Bose–Hubbard model on the cross-linked ladder at filling 2/3

Each site of the infinite cross-linked ladder (two legs, with both diagonals in every square) holds any number of bosons, n = b†b. A site has 2 leg bonds, 1 rung bond and 2 diagonal bonds.
H = −Σ_leg K_ij − 2 Σ_rung K_ij − ½ Σ_diagonal K_ij + Σ u_i, with K_ij = b_i†b_j + h.c. and u = 15n(n − 1).
Bound e, the lowest energy per site at mean density ⟨n⟩ = 2/3.

Bounds and percentage ranges are rounded outwards (lower ends down, upper ends up). Gaps and other percentages come from the printed numbers.

Anderson's bound writes H as a sum of overlapping cluster Hamiltonians h, each at least its lowest level. A chemical potential handles the density: replacing u by v = u − 1.97n shifts e by −197/150. Each h conserves N = Σ n, so small N can be diagonalized (levels at or near the minimum are rounded down, to certified floors). For the tail of large N, h is bounded by a sum of one-site floors, since ±K_ij ≤ n_i + n_j.
A leg bond has h = −K₁₂ + 0.2(v₁ + v₂). On |1, 1⟩, |2, 0⟩ (symmetrized) it is [−0.788, −2; −2, 5.212]. For N = 0…2 the lowest levels are 0, −1.3941, −1.3936. For whole n the floor is 3n² − 4.394n ≥ 5n − 6.788 on each end, so h ≥ 5N − 13.576, which is at least 1.424 from N = 3 on.
A rung bond has 2 times the h of a leg bond.
A diagonal bond has 1/2 times the h of a leg bond.
So e ≥ 197/150 − 1.3941 + 1/2 × (−2.7882) − 0.6971 ≥ −2.172.

For the star of bonds around a site, let h be 0.52u − 0.6n at the centre, plus the mean of 0.19u − 0.21n − K over its 2 leg neighbours, plus 0.21u − 0.21n − K for its rung neighbour, plus the mean of 0.08u − 0.14n − 0.5K over its 2 diagonal neighbours. For N = 0…8 the lowest levels are 0, −1.677, −2.194, −2.451, −2.5645, −2.534, −2.128, −1.083, 0.135. For whole n the floor is 7.8n² − 10.9n ≥ 2n − 5.1 on the centre, 1.425n² − 2.03n ≥ 2n − 2.605 on each of 2 tips, 3.15n² − 4.36n ≥ 2n − 3.21 on one tip and 0.6n² − 0.92n ≥ 2n − 3.44 on each of 2 tips, so h ≥ 2N − 20.4, which is at least −2.4 from N = 9 on. The stars add up to H with u replaced by u − 1.16n, so e ≥ 58/75 − 2.5645 ≥ −1.792.

Trial states bound e from above. The best Gutzwiller product of one-site states that was found has probabilities P(0), P(1), … ≈ 0.345, 0.643, 0.012, <0.001, … with |⟨b⟩| = 0.60. From its unrounded amplitudes, on-site energy 0.356 and hopping −1.771 give e ≤ −1.415. Products of clusters of 2 sites, holding all the rung bonds, give −1.504. Matrix-product states of bond dimension 2, 4, 8 and 12 give −1.599, −1.633, −1.643 and −1.644.

In the table, a cluster's bonds first have equal weights within a class, each with its share of its ends. Then each u, n and bond gets its own weight. The chemical potential is optimized for every entry. Sectors up to the listed N (lower for a row's smaller clusters) are certified one by one, on symmetric states, which hold the lowest level by Perron–Frobenius. A double star is a bond and every bond that touches it. A star's rim is the bonds among its tips. 'With all neighbours' adds every adjacent site, and all bonds among them. A 4-clique is four mutually bonded sites, and also counts as two triangles on one bond. Gaps from the reweighted bounds to −1.644 are relative to T = 2.01, the size of the hopping energy in the matrix-product state.
clusters | sites | N ≤ | states in the largest sector | e ≥ (equal) | e ≥ (reweighted) | gap | seconds
bonds | 2, 2, 2 | 24 | 13 | −2.172 | −2.172 | 26% | 0.2
triangles | 3 | 5 | 21 | −2.126 | −2.125 | 24% | 0.1
4-cliques | 4 | 7 | 30 | −1.838 | −1.838 | 9.7% | 0.05
two triangles on one bond | 4, 4, 4 | 7 | 70 | −1.864 | −1.838 | 9.7% | 0.4
stars | 6 | 9 | 728 | −1.793 | −1.791 | 7.3% | 0.8
stars with their rims | 6 | 9 | 518 | −1.786 | −1.768 | 6.2% | 0.7
double stars | 8, 6, 8 | 12 | 25236 | −1.749 | −1.719 | 3.7% | 24
triangles with all neighbours | 8 | 12 | 12660 | −1.717 | −1.701 | 2.8% | 2
bonds with all neighbours | 8, 6 | 12 | 12660 | −1.746 | −1.702 | 2.9% | 4

Once averaged over the lattice's symmetries, a state has the same ⟨n⟩, ⟨u⟩ and ⟨K⟩ throughout each class, and reweighting exploits that. The optimum of the equally weighted triangles with all neighbours has these uncertified averages:
part | averages | its best share of the class's u or K
α: 4 sites of degree 5 | ⟨n⟩ = 0.67, ⟨u⟩ = 0.376 | 0.77
β: 4 sites of degree 3 | ⟨n⟩ = 0.66, ⟨u⟩ = 0.379 | 0.23
2 rung bonds α–α | ⟨K⟩ = 0.86 | 0.81
2 diagonal bonds α–α | ⟨K⟩ = 0.75 | 0.46
4 leg bonds α–β | ⟨K⟩ = 0.82 | 0.54
2 leg bonds α–α | ⟨K⟩ = 0.77 | 0.46
4 diagonal bonds α–β | ⟨K⟩ = 0.80 | 0.54
2 rung bonds β–β | ⟨K⟩ = 0.93 | 0.19
After reweighting, ⟨u⟩ = 0.376 on sites, ⟨K⟩ = 0.89 on rung bonds, ⟨K⟩ = 0.77 on diagonal bonds and ⟨K⟩ = 0.80 on leg bonds. Leaving the weights of n, of u or of the bonds unoptimized gives −1.705, −1.712 or −1.717. With all weights free, also making equivalent sites agree on every P(n) up to n = 4 adds nothing visible. At the reweighted optimum (−1.701) the 8-site cluster has N = 5 and 6 with weights 0.67 and 0.33, and P(n) ≈ 0.346, 0.642, 0.012, <0.001, … on a site of degree 5, against 0.346, 0.642, 0.012, <0.001, … in the matrix-product state. Thus −1.701 ≤ e ≤ −1.644, and the Gutzwiller bound is too high by 11% to 15% of T.

With the hopping scaled by s, using reweighted stars with their rims:
s | e ≥ | Gutzwiller e ≤ | its largest |⟨b⟩|
1/4 | −0.366 | −0.294 | 0.50
1/2 | −0.785 | −0.624 | 0.53
3/4 | −1.253 | −0.996 | 0.56
5/4 | −2.325 | −1.882 | 0.63
3/2 | −2.918 | −2.396 | 0.66
2 | −4.194 | −3.548 | 0.70
As e is concave in s, the true hopping energy at s = 1 is at least (−2.918 + 1.644)/0.5 = −2.548 and at most (−1.644 + 0.785)/0.5 = −1.718.